Freezing one spin at a time: a lower bound for a C₁₄H₁₄ dication with one hexagon in the Hubbard model

The neutral parent is C₁₄H₁₄, with the SMILES [CH2]C=Cc1cc([CH2])cc(C=CC=C)c1. Its 14 carbons, numbered in that order, have one π orbital each, and the 14 bonds are 1–2–…–7, 8–9–10–11–12–13, 4–14, 6–8 and 9–14. The Hamiltonian is H = −t Σ hᵢⱼ + U Σ nᵢ↑nᵢ↓, where hᵢⱼ = Σσ (c†ᵢσ cⱼσ + h.c.) hops along a bond. Here t = 1 and U = 2, so energies are in units of t.

We bound E₀, the lowest energy of this finite lattice model with 12 π electrons, from below using only 14×14 matrices.

Bounds are rounded outwards (lower ones down, upper ones up), unless marked “about”. Gaps and percentages come from the printed numbers.

The Hückel levels are ±2.285, ±1.776, ±1.602, ±1.300, ±1.064, ±0.485 and 0 (twice), so 12 free electrons close a shell below a gap of 0.485. Minimizing the one-body part and the interaction separately gives about −17.02. From above, the best determinant found, with Sᶻ = 1, gives −11.758 and a matrix-product state of bond dimension 200 gives E₀ ≤ −12.656, a correlation energy of 0.898.

Every multiplet has a state with six electrons of each spin. Write H = H↑ + H↓, where H↑ has the up spins' one-body terms and half of the interaction. The down electrons don't move in H↑ (a Falicov–Kimball model), so its minimum is found by freezing them on six atoms, raising those by 1, and filling the lowest six levels. H↓ has the same minimum. There are 3,003 patterns, and all were bounded in interval arithmetic in 0.3 s. These are the lowest eight and the highest two. A bond is cut if just one of its ends holds a frozen electron.

frozen on | equivalent patterns | bonds cut | moving electrons there | energy ≥
{1, 3, 5, 7, 8, 14} | 1 | 10 | 1.28 | −6.8866
{1, 3, 5, 7, 8, 10} | 1 | 10 | 1.28 | −6.8521
{1, 3, 5, 7, 10, 14} | 1 | 10 | 1.29 | −6.8462
{1, 3, 5, 7, 8, 13} | 1 | 9 | 1.28 | −6.8459
{1, 3, 5, 7, 13, 14} | 1 | 9 | 1.28 | −6.8444
{1, 3, 7, 8, 10, 14} | 1 | 10 | 1.29 | −6.8392
{1, 5, 7, 8, 10, 14} | 1 | 10 | 1.28 | −6.8227
{1, 3, 5, 7, 8, 12} | 1 | 10 | 1.33 | −6.8214
{2, 6, 9, 10, 11, 12} | 1 | 8 | not unique | −5.8997
{4, 6, 9, 10, 11, 12} | 1 | 9 | not unique | −5.8899

With {1, 3, 5, 7, 8, 14} frozen, the filled levels are −1.954, −1.619, −1.233, −1.083, −0.700 and −0.298, and the next is 0.687. Before rounding, the filled levels add up to the table's first energy, so E₀ ≥ 2×(−6.8866) = −13.7732. That closes 74% of the distance from −17.02 to the upper bound and leaves 124% of the correlation energy.

Nothing yet makes the frozen and the moving electrons share one density, as the two spins do at Sᶻ = 0 in any multiplet. Adding Σ wᵢ(nᵢ↑ − nᵢ↓) to H↑ and subtracting it from H↓ leaves H unchanged, and keeps the halves mirror images. A moving electron now pays wᵢ and a frozen one −wᵢ. The table gives densities per spin and atom for the pattern above, each rounded on its own, and tuned values of w, with w₁ = 0.

atom | frozen | moving | trial state | w
1 | 1 | 0.19 | 0.38 | 0
2 | 0 | 0.68 | 0.45 | 0.12
3 | 1 | 0.23 | 0.35 | 0.01
4 | 0 | 0.66 | 0.46 | 0.13
5 | 1 | 0.23 | 0.37 | 0.04
6 | 0 | 0.65 | 0.45 | 0.13
7 | 1 | 0.14 | 0.32 | −0.08
8 | 1 | 0.24 | 0.41 | 0.04
9 | 0 | 0.63 | 0.46 | 0.13
10 | 0 | 0.47 | 0.49 | 0.08
11 | 0 | 0.57 | 0.48 | 0.08
12 | 0 | 0.50 | 0.50 | 0.1
13 | 0 | 0.56 | 0.49 | 0.05
14 | 1 | 0.25 | 0.40 | 0.02

lowest patterns now | bonds cut | filled levels' sum ≥ | Σw over the pattern | energy ≥
{2, 8, 10, 11, 13, 14} | 9 | −6.0979 | 0.39 | −6.4879
{2, 5, 8, 9, 11, 13} | 10 | −6.0250 | 0.46 | −6.4850
{3, 5, 9, 11, 13, 14} | 10 | −6.1504 | 0.33 | −6.4804
{1, 4, 7, 9, 11, 13} | 11 | −6.1703 | 0.31 | −6.4803
{2, 4, 5, 8, 9, 11} | 10 | −5.9400 | 0.54 | −6.4800
{2, 4, 5, 8, 11, 13} | 10 | −6.0195 | 0.46 | −6.4795

So E₀ ≥ 2×(−6.4879) = −12.9758, and the gap shrinks by 71%, to 36% of the correlation energy. For other U and electron numbers N the same steps give:

U | N | a lowest pattern at w = 0 | bonds cut | E₀ ≥ | with tuned w | E₀ ≤ (determinant)
−4 | 12 | {2, 4, 6, 9, 11, 13} | 14 | −33.266 | −32.701 | −30.498
0.5 | 12 | {1, 3, 5, 7, 8, 14} | 10 | −16.073 | −15.776 | −15.684
4 | 12 | {1, 3, 5, 7, 8, 14} | 10 | −11.713 | −10.817 | −8.149
8 | 12 | {1, 3, 5, 7, 8, 13} | 9 | −9.589 | −8.796 | −5.450
16 | 12 | {1, 2, 6, 7, 11, 13} | 6 | −8.129 | −7.613 | −4.411
2 | 10 | {1, 3, 7, 10, 13} | 7 | −14.107 | −13.229 | −12.303
2 | 14 | {1, 3, 4, 6, 9, 11, 13} | 13 | −12.047 | −12.047 | −10.644